A ladder of bounds on the lowest ¹Σg⁺, ³Σu⁺ and ¹Σu⁺ levels of Li₄¹⁰⁺ (line with spacings R, 2R/3 and R, R = 0.8 bohr)

Two electrons move in the continuum around fixed nuclei: Li(1), Li(2), Li(3) and Li(4) lie on a line in that order, with spacings R, 2R/3 and R, where R = 0.8. In atomic units Ĥ = h₁ + h₂ + 1/r₁₂, with h = −∇²/2 − 3/r_Li(1) − 3/r_Li(2) − 3/r_Li(3) − 3/r_Li(4). Energies omit the nuclear repulsion, 9/0.5333 + 2·9/0.8 + 2·9/1.3333 + 9/2.1333 ≈ 57.1. The point group is D∞h, of whose rotations about the z axis only multiples of 45° are used to sort the states. In each of the sectors ¹Σg⁺ (totally symmetric), ³Σu⁺ (transforming like z) and ¹Σu⁺, the levels are E₀ ≤ E₁ ≤ …, with each multiplet counted once. Enclose E₀.

Bounds are rounded outwards (lower ones and ρ down, upper ones up). Percentage gaps come from the printed numbers.

The simplest bound unites the centres. With the hydrogen-like g_A = −∇²/2 − 12/r_A, h = (1/4)g_Li(1) + (1/4)g_Li(2) + (1/4)g_Li(3) + (1/4)g_Li(4), so dropping the repulsion and filling each g's shells gives at least −144 for singlets (1s²) and −90 for triplets (1s 2s). The states of h below −5 are counted by the eigenvalues above 1 of its Birman–Schwinger kernel. Expanding that in 1540 Sturmians, with a bound on the rest, shows that eigenvalue number 16 is at most 0.959, so there are only 15: 4×σg + 3×σu + 2×πu + πg + δg. Gaussian orbitals |i⟩ approximate those, and 2×πu + 2×σu + πg + 2×σg + δg more allow for correlation. Bounds on their residuals prove h ≥ Σ eᵢ|i⟩⟨i| − 5(1 − P), where P projects on all 27. These are the main ones used below, with their radius about the centre of charge, their mean inverse distance from each kind of centre (which shows where they sit) and their e:

orbital | √⟨r²⟩ | ⟨1/r_Li(1)⟩ | ⟨1/r_Li(2)⟩ | e
1σg | 0.491 | 1.01 | 2.84 | −16.816
1σu | 0.870 | 1.51 | 1.72 | −13.082
2σg | 1.09 | 1.87 | 1.21 | −11.214
2σu | 1.1 | 1.52 | 1.76 | −8.837
3σg | 1.2 | 0.78 | 1.10 | −7.129
3σu | 1.7 | 0.85 | 0.72 | −5.442

¹Σg⁺ has 6·7/2 (σg⊗σg) + 5·6/2 (σu⊗σu) + 4·5/2 (πu⊗πu) + 2·3/2 (πg⊗πg) + 2·3/2 (δg⊗δg) = 52 configurations. ³Σu⁺ has 6·5 (σg⊗σu) + 4·2 (πu⊗πg) = 38 configurations. ¹Σu⁺ has 6·5 (σg⊗σu) + 4·2 (πu⊗πg) = 38 configurations. Without repulsion a configuration has its bare energy, the sum of its e. A state with an electron outside P is only known to lie above −16.816 − 5 = −21.816, a ceiling on every bound from these orbitals. Bazley's projection restores part of the repulsion: by Cauchy–Schwarz, 1/r₁₂ is at least the operator that is (Q r₁₂ Q)⁻¹ on a set Q of configurations and 0 elsewhere, so that replacement lowers every level.

Alone in Q, a configuration is lifted by 1/⟨r₁₂⟩, which is less than its true ⟨1/r₁₂⟩, while the others stay at their bare energies. The lowest few are:

sector | configuration | bare | ⟨r₁₂⟩ | bare + 1/⟨r₁₂⟩ | ⟨1/r₁₂⟩
¹Σg⁺ | (1σg)² | −16.816 − 16.816 = −33.632 | 0.6258 | −32.03 | 2.13
¹Σg⁺ | 1σg 2σg | −16.816 − 11.214 = −28.030 | 1.098 | −27.12 | 1.25
¹Σg⁺ | (1σu)² | −13.082 − 13.082 = −26.164 | 1.086 | −25.24 | 1.37
¹Σg⁺ | 1σg 3σg | −16.816 − 7.129 = −23.945 | 1.202 | −23.11 | 1.08
³Σu⁺ | 1σg 1σu | −16.816 − 13.082 = −29.898 | 1.048 | −28.94 | 1.11
³Σu⁺ | 1σg 2σu | −16.816 − 8.837 = −25.653 | 1.073 | −24.72 | 1.14
³Σu⁺ | 1σu 2σg | −13.082 − 11.214 = −24.296 | 1.597 | −23.67 | 0.791
³Σu⁺ | 1σg 3σu | −16.816 − 5.442 = −22.258 | 1.631 | −21.64 | 0.703
¹Σu⁺ | 1σg 1σu | −16.816 − 13.082 = −29.898 | 0.7814 | −28.62 | 1.75
¹Σu⁺ | 1σg 2σu | −16.816 − 8.837 = −25.653 | 1.019 | −24.67 | 1.60
¹Σu⁺ | 1σu 2σg | −13.082 − 11.214 = −24.296 | 0.8680 | −23.14 | 1.68
¹Σu⁺ | 1σg 3σu | −16.816 − 5.442 = −22.258 | 1.629 | −21.64 | 0.717

With Q made of all configurations of the lowest orbitals (25 s in all), each sector's first two levels are bounded as follows:

orbitals | size of Q in ¹Σg⁺ | E₀ ≥ | E₁ ≥ | size of Q in ³Σu⁺ | E₀ ≥ | E₁ ≥ | size of Q in ¹Σu⁺ | E₀ ≥ | E₁ ≥
1 | 1 | −32.035 | −28.030 | 0 | −29.898 | −25.653 | 0 | −29.898 | −25.653
2 | 2 | −31.998 | −28.030 | 1 | −28.944 | −25.653 | 1 | −28.619 | −25.653
3 | 4 | −31.944 | −27.035 | 2 | −28.904 | −25.653 | 2 | −28.594 | −25.653
5 | 5 | −31.929 | −27.035 | 2 | −28.904 | −25.653 | 2 | −28.594 | −25.653
7 | 10 | −31.874 | −27.009 | 6 | −28.862 | −24.669 | 6 | −28.476 | −24.476
15 | 21 | −31.856 | −26.974 | 14 | −28.853 | −24.658 | 14 | −28.461 | −24.469
21 | 35 | −31.805 | −26.961 | 26 | −28.847 | −24.596 | 26 | −28.405 | −24.308
27 | 52 | −31.749 | −26.909 | 38 | −28.831 | −24.566 | 38 | −28.387 | −24.273

For a normalized ψ of K symmetrized correlated Gaussians, λ = ⟨Ĥ⟩ is an upper bound and r = (Ĥ − λ)ψ is the residual. If λ < ρ ≤ E₁, then (Ĥ − E₀)(Ĥ − ρ) ≥ 0, which gives Temple's E₀ ≥ λ − ‖r‖²/(ρ − λ). Even with half its kinetic energy, h is certified to stay above −24. So with T the electrons' kinetic energy and any s > 0, Ĥ + c ≥ (T + s)/2 for c = 48 + s/2. Dividing the product by Ĥ + c discounts the residual's short wavelengths, and gives the weighted bound E₀ ≥ λ − μ(ρ + c)/(ρ − λ) for a certified μ ≥ 2⟨r|(T + s)⁻¹|r⟩. Both norms are rounded up far enough to cover the rounding of λ.

¹Σg⁺ has ρ = −26.909, s = 10 and c = 53:

K | λ | ‖r‖² | μ | Temple's bound | weighted bound | seconds
4 | −31.423 | 46.0 | 0.321 | −41.7 | −33.279 | 0.2
8 | −31.555 | 33.6 | 0.125 | −38.79 | −32.257 | 0.4
16 | −31.599 | 20.6 | 0.0340 | −36.00 | −31.789 | 0.8
32 | −31.6122 | 10.2 | 0.00537 | −33.79 | −31.6420 | 2.0
64 | −31.61414 | 3.82 | 0.000648 | −32.427 | −31.61774 | 5.7
128 | −31.614361 | 1.46 | 5.30×10⁻⁵ | −31.925 | −31.614655 | 18
256 | −31.6143770 | 0.579 | 4.98×10⁻⁶ | −31.738 | −31.6144047 | 82

In the last row ρ − λ = 4.7053770, so the weighted bound subtracts 4.98×10⁻⁶·26.091/4.7053770 ≤ 0.0000277.

³Σu⁺ has ρ = −24.566, s = 10 and c = 53:

K | λ | ‖r‖² | μ | Temple's bound | weighted bound | seconds
4 | −28.420 | 62.8 | 0.690 | −44.8 | −33.511 | 0.2
8 | −28.685 | 42.6 | 0.248 | −39.1 | −30.397 | 0.5
16 | −28.784 | 25.5 | 0.0525 | −34.83 | −29.138 | 1.2
32 | −28.8034 | 13.0 | 0.0101 | −31.88 | −28.8712 | 2.6
64 | −28.80695 | 5.44 | 0.00105 | −30.09 | −28.81399 | 7.9
128 | −28.807315 | 1.93 | 9.11×10⁻⁵ | −29.263 | −28.807926 | 24
256 | −28.8073444 | 0.683 | 9.81×10⁻⁶ | −28.969 | −28.8074102 | 85

In the last row ρ − λ = 4.2413444, so the weighted bound subtracts 9.81×10⁻⁶·28.434/4.2413444 ≤ 0.0000658.

¹Σu⁺ has ρ = −24.273, s = 10 and c = 53:

K | λ | ‖r‖² | μ | Temple's bound | weighted bound | seconds
4 | −27.914 | 62.1 | 0.678 | −45.0 | −33.264 | 0.1
8 | −28.175 | 44.6 | 0.245 | −39.7 | −29.979 | 0.3
16 | −28.267 | 26.6 | 0.0621 | −34.93 | −28.714 | 0.7
32 | −28.2914 | 12.7 | 0.0117 | −31.46 | −28.3751 | 1.6
64 | −28.29554 | 5.57 | 0.00134 | −29.69 | −28.30511 | 6.3
128 | −28.296022 | 1.86 | 0.000114 | −28.759 | −28.296837 | 18
256 | −28.2960592 | 0.883 | 1.27×10⁻⁵ | −28.516 | −28.2961499 | 71

In the last row ρ − λ = 4.0230592, so the weighted bound subtracts 1.27×10⁻⁵·28.727/4.0230592 ≤ 0.0000907.

Here are the lower bounds together. In brackets is each one's gap to the best upper bound, relative to the ionization energy (the ion's ground energy, from a separate trial function, less this level's upper bound: −16.813 + 31.614 = 14.801 for ¹Σg⁺, −16.813 + 28.807 = 11.994 for ³Σu⁺, −16.813 + 28.296 = 11.483 for ¹Σu⁺).

method | ¹Σg⁺ | ³Σu⁺ | ¹Σu⁺
united centres | −144 (759%) | −90 (510%) | −144 (1008%)
bare | −33.632 (14%) | −29.898 (9.1%) | −29.898 (14%)
Bazley, one configuration | −32.035 (2.8%) | −28.944 (1.1%) | −28.619 (2.8%)
Bazley, 27 orbitals | −31.749 (0.91%) | −28.831 (0.20%) | −28.387 (0.79%)
Temple | −31.738 (0.84%) | −28.969 (1.3%) | −28.516 (1.9%)
weighted | −31.6144047 (0.00019%) | −28.8074102 (0.00055%) | −28.2961499 (0.00079%)
E₀ ∈ | [−31.6144047, −31.6143770] | [−28.8074102, −28.8073444] | [−28.2961499, −28.2960592]

³Σu⁺ − ¹Σg⁺ is in [2.8069668, 2.8070603], and the first row whose bound on ³Σu⁺ proves that order is "bare". ¹Σu⁺ − ¹Σg⁺ is in [3.3182271, 3.3183455], and the first row whose bound on ¹Σu⁺ proves that order is "bare". Adding at least 57.093 for the centres puts ¹Σg⁺ above 25.478, at least 34.478 above separated ground-state Li²⁺ + Li²⁺ + Li³⁺ + Li³⁺ (−9/2 − 9/2 = −9). Adding at least 57.093 for the centres puts ³Σu⁺ above 28.285, at least 37.285 above separated ground-state Li²⁺ + Li²⁺ + Li³⁺ + Li³⁺. The lowest triplet is ³Σu⁺, as the same methods give ³Σg⁺ ≥ −27.077, ³Πu ≥ −24.639, ³Πg ≥ −22.740 and at least −21.816 in every other sector. The last trial functions have these means, which are not bounds (Σ runs over the electrons, and equivalent centres are averaged):

state | kinetic energy | r₁₂ | 1/r₁₂ | Σ1/r_Li(1) | Σ1/r_Li(2)
¹Σg⁺ | 11.464 | 0.697 | 1.893 | 2.064 | 5.431
³Σu⁺ | 12.045 | 1.10 | 1.053 | 2.576 | 4.409
¹Σu⁺ | 11.839 | 0.903 | 1.454 | 2.621 | 4.311